Slowest relaxation of exchange of single quanta between equally spaced levels

N particles react by
A + C ⇌ 2B, k = 4 forward, 9 back
A + D ⇌ B + C, k = 2 forward, 3 back
A + E ⇌ B + D, k = 2 forward, 3 back
A + F ⇌ B + E, k = 2 forward, 1 back
B + D ⇌ 2C, k = 3 forward, 2 back
B + E ⇌ C + D, k = 3 forward, 2 back
B + F ⇌ C + E, k = 9 forward, 2 back
C + E ⇌ 2D, k = 1 forward, 1 back
C + F ⇌ D + E, k = 3 forward, 1 back
D + F ⇌ 2E, k = 3 forward, 1 back
at rates k·nn′/N, or k·n(n − 1)/N for like reactants. Bound the master equation's least nonzero decay rate Δ, over all compositions, as N → ∞.

All bounds are rounded outwards (lower ones down, upper ones up). The percentage width comes from the printed bounds.

Write dp/dt = −Hp/N. Detailed balance holds at A:B:C:D:E:F = 3:2:3:3:3:1, so H is similar to a sum of positive terms hᵢⱼ, one for each pair of particles. It conserves n(B) + 2n(C) + 3n(D) + 4n(E) + 5n(F). Two particles: H = [[4,−18], [−4,18]] on AC,BB; H = [[2,−3], [−2,3]] on AD,BC; H = [[2,−3,0], [−2,6,−4], [0,−3,4]] on AE,BD,CC; H = [[2,−1,0], [−2,4,−2], [0,−3,2]] on AF,BE,CD; H = [[9,−2,0], [−9,3,−2], [0,−1,2]] on BF,CE,DD; H = [[3,−1], [−3,1]] on CF,DE; H = [[3,−2], [−3,2]] on DF,EE; and H = 0 on any other pair. So a pair term has norm 22.

Upper bounds. The fractions obey a′ = −4ac − 2ad − 2ae − 2af + 9b² + 3bc + 3bd + be, b′ = 8ac + 2ad + 2ae + 2af − 18b² − 3bc − 6bd − 4be − 9bf + 2c² + 2cd + 2ce, c′ = −4ac + 2ad + 9b² − 3bc + 6bd + 3be + 9bf − 4c² − 2cd − 3ce − 3cf + d² + de, d′ = −2ad + 2ae + 3bc − 6bd + 3be + 2c² − 2cd + 2ce + 3cf − 2d² − de − 3df + e², e′ = −2ae + 2af + 3bd − 4be + 9bf + 2cd − 3ce + 3cf + d² − de + 6df − 2e², f′ = −2af + be − 9bf + 2ce − 3cf + de − 3df + e². Near an equilibrium, linear observables are eigenfunctions up to an error of order 1/√N, so each nonzero eigenvalue x of the linearized dynamics is at least Δ. Among the species present, its matrix is minus the Jacobian. For absent species it is instead minus the rate matrix of one such particle in that background, which counts as lost when a reaction leaves two of them. A search for equilibria with low x gave these examples. By composition A:B:C:D:E:F,
1:0:0:0:0:0 has [[0,0,0,0,0,0], [0,0,0,0,0,0], [0,0,4,0,0,0], [0,0,0,2,0,0], [0,0,0,0,2,0], [0,0,0,0,0,2]], x²(x − 2)³(x − 4) = 0, so Δ ≤ 2.
0:0:0:0:0:1 has [[2,0,0,0,0,0], [0,9,0,0,0,0], [0,0,3,0,0,0], [0,0,0,3,0,0], [0,0,0,0,0,0], [0,0,0,0,0,0]], x²(x − 2)(x − 3)²(x − 9) = 0, so Δ ≤ 2.
3:8:48:192:768:1024 has [[4160,−1632,−12,−18,−2,6], [−4352,13872,−2112,−54,−70,66], [−192,−12672,6180,−1110,−72,72], [−1152,−1296,−4440,4758,−1470,432], [−512,−6720,−1152,−5880,3446,−1374], [2048,8448,1536,2304,−1832,798]]/2043, so Δ ≤ 1.605.
3:2:3:3:3:1 has [[26,−57,6,0,4,6], [−38,120,−42,0,−4,12], [6,−63,60,−21,0,−9], [0,0,−21,42,−21,0], [4,−6,0,−21,38,−51], [2,6,−3,0,−17,42]]/15, x²(375x⁴ − 8200x³ + 58700x² − 167804x + 162876) = 0, so Δ ≤ 2.147.
3:4:12:24:48:32 has [[256,−228,0,−6,2,6], [−304,804,−204,−6,−14,30], [0,−612,408,−102,0,0], [−48,−36,−204,294,−114,36], [32,−168,0,−228,274,−222], [64,240,0,48,−148,150]]/123, so Δ ≤ 1.777.

Lower bounds. H² sums products of pair terms that coincide (≥ 0), share one particle (T) or are disjoint (R ≥ 0). If T + tR ≥ κH for n particles and some fixed t, averaging over the n-subsets of N particles gives T + tR(n − 3)/(N − 3) ≥ κH(N − 2)/(n − 2). For large N the left side is at most H², so Δ ≥ κ/(n − 2). For n = 3, κ is the least generalized eigenvalue away from the zero mode. On the worst classes of connected states on which H acts:
AAE,ABD,ACC,BBC: H = [[4,−3,0,0], [−4,8,−4,−6], [0,−3,12,−18], [0,−2,−8,24]], T = [[8,−12,0,18], [−16,36,8,−90], [0,6,96,−234], [8,−30,−104,306]], 2κ³ − 35κ² + 126κ − 92 = 0, κ = 0.9840
ACF,ADE,BBF,BCE,BDD,CCD: H = [[9,−1,−18,−1,0,0], [−3,5,0,−3,−6,0], [−4,0,36,−2,0,0], [−2,−2,−18,10,−2,−4], [0,−2,0,−1,14,−4], [0,0,0,−3,−6,8]], T = [[52,−8,−396,26,8,0], [−24,22,108,−21,−60,24], [−88,8,810,−64,0,8], [52,−14,−576,90,−2,−40], [8,−20,0,−1,120,−44], [0,12,54,−30,−66,52]], 268κ⁵ − 10897κ⁴ + 133671κ³ − 623306κ² + 1025345κ − 361644 = 0, κ = 0.4778
ADF,AEE,BCF,BDE,CCE,CDD: H = [[7,−2,−3,−1,0,0], [−3,6,0,−3,0,0], [−2,0,15,−1,−4,0], [−2,−4,−3,11,−4,−4], [0,0,−9,−3,10,−2], [0,0,0,−3,−2,6]], T = [[32,−12,−48,−3,16,0], [−18,24,18,−24,0,12], [−32,8,144,−8,−48,8], [−6,−32,−24,80,−24,−36], [24,0,−108,−18,66,−10], [0,12,18,−27,−10,26]], 71κ⁵ − 1835κ⁴ + 16893κ³ − 67853κ² + 116132κ − 61464 = 0, κ = 0.9258
AEF,BDF,BEE,CCF,CDE,DDD: H = [[4,−3,−2,0,0,0], [−2,18,−2,−4,−2,0], [−2,−3,10,0,−2,0], [0,−3,0,10,−1,0], [0,−9,−6,−6,6,−6], [0,0,0,0,−1,6]], T = [[10,−36,−10,0,8,0], [−24,198,−30,−60,−16,0], [−10,−45,64,24,−14,12], [0,−45,12,66,−6,6], [24,−72,−42,−36,35,−42], [0,0,6,6,−7,24]], 69κ⁵ − 1874κ⁴ + 17892κ³ − 71998κ² + 106887κ − 13743 = 0, κ = 0.1416
AFF,BEF,CDF,CEE,DDE: H = [[4,−1,0,0,0], [−4,13,−2,−4,0], [0,−3,8,−2,−2], [0,−9,−3,8,−2], [0,0,−3,−2,4]], T = [[8,−11,0,4,0], [−44,92,−18,−32,8], [0,−27,45,−6,−12], [36,−72,−9,42,−8], [0,18,−18,−8,12]], 16κ⁴ − 252κ³ + 1231κ² − 1942κ + 630 = 0, κ = 0.4330
So Δ ≥ 0.141.
For n = 4, t = 1, κ is the least generalized eigenvalue away from the zero mode. On the worst classes of connected states on which H acts:
AAAE,AABD,AACC,ABBC,BBBB: H = [[6,−3,0,0,0], [−6,10,−4,−6,0], [0,−3,20,−18,0], [0,−4,−16,28,−108], [0,0,0,−4,108]], T + R = [[24,−24,0,18,0], [−48,80,16,−126,648], [0,12,320,−450,1944], [24,−84,−400,1014,−12312], [0,16,64,−456,9720]], 8κ⁴ − 953κ³ + 21814κ² − 140008κ + 211488 = 0, κ = 2.1842
the 11 states connected to ACFF: κ = 1.9075
the 9 states connected to ADFF: κ = 1.5484
the 8 states connected to AEFF: κ = 1.4356
AFFF,BEFF,CDFF,CEEF,DDEF,DEEE: H = [[6,−1,0,0,0,0], [−6,22,−2,−4,0,0], [0,−3,14,−2,−2,0], [0,−18,−6,11,−2,−3], [0,0,−6,−2,10,−6], [0,0,0,−3,−6,9]], T + R = [[24,−22,0,4,0,0], [−132,346,−36,−80,8,12], [0,−54,162,−24,−36,18], [108,−360,−72,138,−2,−36], [0,36,−108,−2,108,−78], [0,54,54,−36,−78,84]], 123κ⁵ − 5605κ⁴ + 92726κ³ − 678150κ² + 2128580κ − 2225880 = 0, κ = 2.0740
So Δ ≥ 0.717.

Lower bounds on Δ as n grows. Knabe's version uses only the n-particle gap ε and the pair term's norm, and the other columns are κ/(n − 2):
n | largest matrix | gap ε of H ≥ | Knabe (ε − 22)/(n − 2) | t = 0 | t = 1 | t = 100 | seconds
3 | 6 | 3.509 | none | 0.141 | 0.141 | 0.141 | 0.1
4 | 12 | 4.992 | none | 0.712 | 0.717 | 0.731 | 0.1
5 | 20 | 6.455 | none | 0.916 | 0.942 | 0.989 | 0.2
7 | 49 | 9.352 | none | 1.11 | 1.16 | 1.20 | 0.4
10 | 141 | 13.7 | none | 1.25 | 1.30 | 1.34 | 1

So 1.34 ≤ Δ ≤ 1.605, a width of 17% of the upper bound. A worst state (uncertified) at n = 10, t = 100 has mean composition 86:4:1:2:7:≈0%, against <1:<1:2:9:38:50% (100% in all before rounding) for the best equilibrium above.